Density-matrix conditions for a C₁₀H₁₀ anion with one pentagon in the Hubbard model

The neutral parent is C₁₀H₁₀, with the SMILES [CH2]C(=C)C([CH2])=C1C=CC=C1. Its 10 carbons, numbered in that order, have one π orbital each, and the 10 bonds are 1–2–3, 4–5, 6–7–8–9–10, 2–4, 4–6 and 6–10. The Hamiltonian is H = −t Σ hᵢⱼ + U Σ nᵢ↑nᵢ↓, where hᵢⱼ = Σσ (c†ᵢσ cⱼσ + h.c.) hops along a bond. Here t = 1 and U = 6, so energies are in units of t.

We bound E₀, the lowest energy of this finite lattice model with 11 π electrons and any spin, by minimizing ⟨H⟩ under conditions that every two-electron density matrix obeys. The dual solutions are verified in interval arithmetic.

Bounds are rounded outwards (lower ones down, upper ones up). Gaps, gains and their percentages come from the printed numbers.

The Hückel levels are −2.265, −1.765, −1, −0.618, −0.407, 0, 0.743, 1.522, 1.618 and 2.172, so 11 free electrons leave an open shell, with one in the orbital at 0. The best determinant found gives E₀ ≤ 1.785 and a Lanczos vector of spin 1/2 over 52,920 determinants gives E₀ ≤ 0.223, a correlation energy of 1.562.

Averaged over spin rotations and the four permutations of the atoms that preserve H, the one- and two-electron density matrices have 1085 distinct entries, which fix ⟨H⟩ and are tied by ⟨Σnᵢ⟩ = 11 and ⟨c†c(Σnᵢ − 11)⟩ = 0. Condition D asks for ⟨A†A⟩ ≥ 0 for every combination A of products cc, which gives blocks of 55 singlet and 45 triplet pairs. Alone, it lets all 55 electron pairs take the ground state of two electrons with the one-body terms divided by 10. That energy is at least −0.4090 for a singlet and −0.4031 for a triplet, so E₀ ≥ 55×(−0.4090) = −22.4950. This puts 8.73 electrons in one orbital.

Q does the same for c†c†, and G for c†c less a constant, with 100 charge and 100 spin operators. T1 and T2 ask for ⟨A†A + AA†⟩ ≥ 0 with A made of ccc or of c†cc, in which three-electron terms cancel; T2 has 1000 spin-½ and 450 spin-3/2 operators. Symmetry splits the blocks further.

conditions | largest block | seconds | E₀ ≥ | gap/correlation energy
DQ | 32 | 1.0 | −3.054 | 210%
DG | 54 | 3.5 | −1.377 | 102%
DQG | 54 | 3.5 | −0.604 | 53%
DQG + T1 | 147 | 14 | −0.163 | 25%
DQG + T2 terms within a bond | 54 | 3.5 | −0.549 | 49%
DQG + T2 terms on any two atoms | 148 | 6.0 | −0.251 | 30%
DQG + T1 + T2 | 448 | 140 | 0.063 | 10%
DQG at Sᶻ = ½, without the spin average | 107 | 44 | −0.532 | 48%

The optima found violate the missing conditions by these lowest eigenvalues, for A with a unit vector of coefficients over distinct products of spin orbitals.

optimum | Q (singlet, triplet) | G (charge, spin) | T1 (spin ½, 3/2) | T2 (spin ½, 3/2)
D | −4.2, −4.2 | −17, −39 | −4.4, −4.4 | −39, −39
DQ | imposed | −0.60, −0.73 | −0.17, −0.10 | −0.81, −0.75
DG | −0.15, −0.043 | imposed | −0.16, −0.053 | −0.20, −0.11
DQG | imposed | imposed | −0.092, −0.039 | −0.13, −0.068
DQG + T1 | imposed | imposed | imposed | −0.036, −0.039

A most violated T2 operator at the DQG optimum has 0.02%, 55.59% and 44.39% of its weight on one, two and three atoms. Of the 0.667 that T1 and T2 gain together, T1 alone brings 66% and T2 within bonds 8%. Taking one block out of DQG lowers its unrounded bound by 0.704 for Q's singlets, 0.442 for G's spin block, 0.217 for D's singlets, 0.139 for G's charge block and 0.012 for Q's triplets, and by under 0.001 for D's triplets. Some of the uncertified optimal moments compare with the symmetry-averaged trial state's as follows.

moment | DQ | DQG | all five | trial state
⟨n₁⟩ | 1.069 | 1.069 | 1.033 | 1.006
⟨n₂⟩ | 1.082 | 1.105 | 1.051 | 1.015
⟨n₄⟩ | 1.075 | 1.104 | 1.087 | 1.065
⟨n₅⟩ | 1.084 | 1.064 | 1.049 | 1.037
⟨n₆⟩ | 1.127 | 1.133 | 1.181 | 1.212
⟨n₁↑n₁↓⟩ | 0.083 | 0.085 | 0.061 | 0.037
⟨n₂↑n₂↓⟩ | 0.112 | 0.149 | 0.118 | 0.087
⟨n₄↑n₄↓⟩ | 0.099 | 0.148 | 0.147 | 0.130
⟨n₅↑n₅↓⟩ | 0.101 | 0.084 | 0.078 | 0.071
⟨n₆↑n₆↓⟩ | 0.139 | 0.173 | 0.234 | 0.265
⟨h₁₂⟩ | 1.094 | 0.836 | 0.812 | 0.798
⟨h₂₄⟩ | 0.573 | 0.715 | 0.662 | 0.533
⟨h₄₅⟩ | 1.327 | 0.928 | 0.931 | 1.005
⟨h₄₆⟩ | 0.718 | 0.716 | 0.711 | 0.636
⟨h₆₇⟩ | 0.944 | 0.852 | 0.896 | 0.924
⟨S₁·S₂⟩ | −0.827 | −0.363 | −0.358 | −0.393
⟨S₂·S₄⟩ | −0.217 | −0.182 | −0.172 | −0.137
⟨S₄·S₅⟩ | −1.129 | −0.432 | −0.437 | −0.509
⟨S₄·S₆⟩ | −0.334 | −0.173 | −0.136 | −0.097
natural occupation 5 | 1.776 | 1.518 | 1.492 | 1.503
natural occupation 6 | 1.225 | 1.155 | 1.059 | 1.000
natural occupation 7 | 0.209 | 0.617 | 0.607 | 0.519

As U varies, the first three rungs give these lower bounds.

U | best determinant | trial spin | E₀ ≤ | DQ | DG | DQG | last gap/correlation energy
−4 | −25.472 | 1/2 | −26.677 | −148.930 | −28.081 | −27.986 | 109%
1 | −9.209 | 1/2 | −9.368 | −9.881 | −9.429 | −9.411 | 27%
2 | −6.390 | 1/2 | −6.961 | −8.214 | −7.195 | −7.113 | 27%
4 | −1.591 | 1/2 | −2.983 | −5.460 | −3.829 | −3.473 | 35%
8 | 4.488 | 1/2 | 2.983 | −0.804 | 0.600 | 1.898 | 72%
16 | 13.375 | 1/2 | 12.308 | 7.646 | 6.661 | 10.682 | 152%